Ground-state bootstrap of two coupled Kerr oscillators with two- and three-photon driving

Bosonic modes a and b have, with no cut-off on the number of quanta,
  H = a†²a² − a†a + (a†² + a²) + b†²b² − b†b − (b†³ + b³) + 0.5(a†b† + ab).
Bound its lowest eigenvalue E₀ on both sides.

Bounds, including derived ones, are rounded outwards (lower ones down, upper ones up). Widths and growth factors come from the printed numbers.

Means are taken in a ground state, averaged over complex conjugation, so they are real. The equations of motion are
  [a, H] = 2a†a² + 2a† − a + 0.5b†
  [b, H] = 2b†b² − 3b†² + 0.5a† − b
Stationarity, ⟨[O, H]⟩ = 0, gives
  O = a: 2⟨a†a²⟩ + ⟨a⟩ + 0.5⟨b⟩ = 0
  O = b: 2⟨b†b²⟩ − 3⟨b²⟩ + 0.5⟨a⟩ − ⟨b⟩ = 0
  O = a²: 4⟨a†a³⟩ + 4⟨a†a⟩ + ⟨b†a⟩ + 2 = 0
  O = a†b: −2⟨a†b†a²⟩ + 2⟨b†²ab⟩ − 3⟨ab²⟩ + 0.5⟨a²⟩ − 2⟨ab⟩ − 0.5⟨b²⟩ = 0
  O = ab: 2⟨a†a²b⟩ + 2⟨b†ab²⟩ − 3⟨b†²a⟩ + 0.5⟨a†a⟩ − 2⟨ab⟩ + 2⟨b†a⟩ + 0.5⟨b†b⟩ + 0.5 = 0
No operator lowers the ground energy, so ⟨O†[H, O]⟩ ≥ 0:
  O = a: −2⟨a†²a²⟩ − 2⟨a²⟩ + ⟨a†a⟩ − 0.5⟨ab⟩ ≥ 0
  O = a†: 2⟨a†²a²⟩ + 2⟨a²⟩ + 3⟨a†a⟩ + 0.5⟨ab⟩ − 1 ≥ 0
  O = b: −2⟨b†²b²⟩ + 3⟨b³⟩ − 0.5⟨ab⟩ + ⟨b†b⟩ ≥ 0
  O = b†: 2⟨b†²b²⟩ − 3⟨b³⟩ + 0.5⟨ab⟩ + 3⟨b†b⟩ − 1 ≥ 0
  O = a†a: −4⟨a²⟩ − 0.5⟨ab⟩ ≥ 0
  O = a†b: 2⟨a†²b†a²b⟩ − 2⟨a†b†²ab²⟩ + 3⟨a†ab³⟩ − 0.5⟨a†a²b⟩ + 2⟨b†a²b⟩ + 4⟨a†b†ab⟩ + 0.5⟨b†ab²⟩ − 2⟨b†²b²⟩ + 3⟨b³⟩ − ⟨ab⟩ ≥ 0

For a short certificate, H equals −15 + v†Gv, where the positive pivots of G's Gaussian elimination show that it is a sum of squares:
  v = (b², b†b, a†a, b, a, b†, a†, 1), G = [0.625, 0, 0, 0.0394, 0, −1, 0, 0.15; 0, 0.375, 0, −0.0864, 0.06, 0.047, −0.06, −1.62; 0, 0, 1, −0.0144, 0.017, 0.0144, −0.017, −2.3; 0.0394, −0.0864, −0.0144, 0.085, −0.269, −0.15, −0.0917, 0.423; 0, 0.06, 0.017, −0.269, 2.057, 0.5917, 1, −0.29; −1, 0.047, 0.0144, −0.15, 0.5917, 1.78, 0.269, −0.47; 0, −0.06, −0.017, −0.0917, 1, 0.269, 0.543, 0.307; 0.15, −1.62, −2.3, 0.423, −0.29, −0.47, 0.307, 12.677], pivots ≈ 0.63, 0.38, 1.0, 0.062, 1.0, 0.0070, 0.0097, 0.34
So E₀ ≥ −15.

By themselves, squares O†O with O above degree 2 add nothing, since their leading terms can't cancel. They count in the rows that impose both ⟨O†O⟩ ≥ 0 and ⟨O†[H, O]⟩ ≥ 0. The table has the least and greatest ⟨H⟩ that the constraints allow, for all O up to a degree, from exactly checked semidefinite duals. The width between them is relative to 0.574, the best upper bound's gain over the best coherent state, whose energy is about −8.734.

constraints | free moments | lower | upper | width | seconds
squares only | 37 | −11.339 | none | — | 0.06
both, degree 2 | 55 | −11.339 | −2.252 | 16 | 0.2
both, degree 3 | 129 | −9.686 | −4.072 | 9.8 | 2
both, degree 4 | 241 | −9.3117 | −6.862 | 4.3 | 31

A trial state with 30 oscillator states a mode gives E₀ ≤ −9.3081. With constraints left out at degree 3, each bound's distance from the opposite end of the best interval, [−9.3117, −9.3081], grows by the factor in brackets:

restriction | lower | upper
O above degree 2 only annihilates | −11.069 (×4.7) | −3.142 (×1.2)
O above degree 2 has at most one creation operator | −10.685 (×3.6) | −3.823 (×1.0)
no O above degree 2 mixes modes | −9.999 (×1.8) | −3.760 (×1.1)
⟨O†[H, O]⟩ ≥ 0 only to degree 2, stationarity kept | −9.727 (×1.1) | −3.859 (×1.0)
⟨O†O⟩ only to degree 2 | −11.336 (×5.4) | −3.229 (×1.2)

With ⟨H⟩ at most the trial state's energy, the constraints bound other means, beside uncertified values.

mean of | certified at degree 3 | an optimum with squares only
a†a | [1.59, 2.01] | 1.91
b†b | [2.92, 3.58] | 4.14
a†²a² | [2.1, 3.2] | 2.74
a† + a | [−0.23, 0.37] | 0.057
a†² + a² | [−3.44, −2.65] | −3.16
a†b + b†a | [1.2, 4.2] | 2.78
a†b† + ab | [−4.7, −2.3] | −3.87
a†b†ab | [5.2, 7.1] | 8.12

The best coherent state, rounded to a = 0.1 + 1.3i and b = −0.9 + 1.6i, gives E₀ ≤ −8.719. The ratio ⟨a†²a²⟩/⟨a†a⟩² is in [0.51, 1.27], which doesn't decide between bunching and antibunching.